Hydrogen in a lens-shaped cavity

Hard paraboloids keep an electron to r + z < 4 and r − z < 12, with H = −½∇² − 1/r, in atomic units. Enclose E, the lowest level with L_z = 1, in the 3D continuum.

Bounds are rounded outwards (lower ones down, upper ones up), as are the least and greatest ratios before they are added. Gaps come from the printed numbers.

The cavity runs from z = −6 to 2, so the free atom gives E ≥ −0.125. The ball of radius 2 about the nucleus fits inside, so a local-energy bound in it gives E ≤ 1.577. The ball of radius 8 contains the cavity, so a local-energy bound in it gives E ≥ −0.1045.

With ξ = r + z, η = r − z and ψ = (x + iy) f(ξ)g(η), r(H − ε)ψ/ψ = α(ξ) + β(η) − 1, where
  αf = −ξf″ − 2f′ − ½εξf,
  βg = −ηg″ − 2g′ − ½εηg.
For positive f and g that vanish at the wall, min α + min β ≥ 1 proves E ≥ ε, and max α + max β ≤ 1 proves E ≤ ε, since (H − ε)ψ/ψ then has one sign (Barta). Put ξ = 4t in f and η = 12t in g, with derivatives in t from now on. When a quotient's numerator and denominator are expanded in t^j(1 − t)^(n − j), it is a weighted mean of the ratios of their coefficients.

At ε = 0.078:
  αf = −0.25t f″ − 0.5f′ − 0.156t f, and a finite α needs f″(1) = −2f′(1),
  f = (1 − t)(89 − 65t + 15t² − t³) = 89 − 154t + 80t² − 16t³ + t⁴,
  α = (77 − 56.884t + 15.14t² − 2.34t³ + 0.156t⁴)/(89 − 65t + 15t² − t³),
  with ratios 77/89 ≈ 0.86517, 251.116/291 ≈ 0.86294, 306.488/354 ≈ 0.86579, 165.288/190 ≈ 0.86994, 33.072/38 ≈ 0.87032.
  6βg = −0.5t g″ − g′ − 2.808t g, and a finite β needs g″(1) = −2g′(1),
  g = (1 − t)(49 + 8t − 27t² − 2t³ + 6t⁴ − t⁵) = 49 − 41t − 35t² + 25t³ + 8t⁴ − 7t⁵ + t⁶,
  β = (41 + 8.408t − 26.464t² − 8.184t³ + 26.616t⁴ − 16.848t⁵ + 2.808t⁶)/[6(49 + 8t − 27t² − 2t³ + 6t⁴ − t⁵)],
  with ratios 41/294 ≈ 0.13946, 254.408/1812 ≈ 0.14040, 630.576/4488 ≈ 0.14050, 790.04/5700 ≈ 0.13860, 542.36/3918 ≈ 0.13843, 194.016/1386 ≈ 0.13998, 27.336/198 ≈ 0.13806.
Since 0.8629 + 0.1380 > 1, E ≥ 0.078.

At ε = 0.082:
  αf = −0.25t f″ − 0.5f′ − 0.164t f,
  f = (1 − t)(75 − 55t + 13t² − t³) = 75 − 130t + 68t² − 14t³ + t⁴,
  α = (65 − 49.3t + 14.02t² − 2.132t³ + 0.164t⁴)/(75 − 55t + 13t² − t³),
  with ratios 65/75 ≈ 0.86667, 210.7/245 ≈ 0.86000, 256.12/298 ≈ 0.85946, 138.008/160 ≈ 0.86255, 27.752/32 ≈ 0.86725.
  βg = −(1/12)t g″ − (1/6)g′ − 0.492t g,
  g = (1 − t)(42 + 9t − 24t² − 3t³ + 6t⁴ − t⁵) = 42 − 33t − 33t² + 21t³ + 9t⁴ − 7t⁵ + t⁶,
  β = (5.5 + 1.336t − 3.428t² − 2.192t³ + 4.976t⁴ − 2.952t⁵ + 0.492t⁶)/(42 + 9t − 24t² − 3t³ + 6t⁴ − t⁵),
  with ratios 5.5/42 ≈ 0.13095, 34.336/261 ≈ 0.13156, 85.752/651 ≈ 0.13172, 107.456/831 ≈ 0.12931, 73.692/573 ≈ 0.12861, 26.392/203 ≈ 0.13001, 3.732/29 ≈ 0.12869.
Since 0.8673 + 0.1318 < 1, E ≤ 0.082.

Polynomials fitted to flatten α and β do better, and are checked exactly. Numerical solutions guide the fits and each ε. The ranges are taken at ε ≈ E, and gaps are relative to the rise 0.205 above the free level.
degree | range of α | range of β | lower | upper | relative gap | seconds
2 | 0.59 | 0.23 | 0.00 | 0.41 | 2.0 | 0.1
3 | 0.017 | 0.090 | 0.064 | 0.109 | 0.22 | 0.2
4 | 0.0017 | 0.011 | 0.0772 | 0.0820 | 0.023 | 0.1
6 | 3.5e-7 | 1.4e-4 | 0.079628 | 0.079679 | 2.5e-4 | 0.1
8 | 8.6e-10 | 8.8e-7 | 0.07965400 | 0.07965432 | 1.6e-6 | 0.2
11 | 1.3e-14 | 2.8e-10 | 0.07965415784 | 0.07965415795 | 5.4e-10 | 0.2
α and β approach the separation constants 0.8641 and 0.1359 (uncertified).

Varying the limit on r + z:
limit on r + z | lower | upper
2.8 | 0.21757 | 0.21758
3.6 | 0.11617 | 0.11618
4 | 0.07965 | 0.07966
5.6 | −0.01330 | −0.01329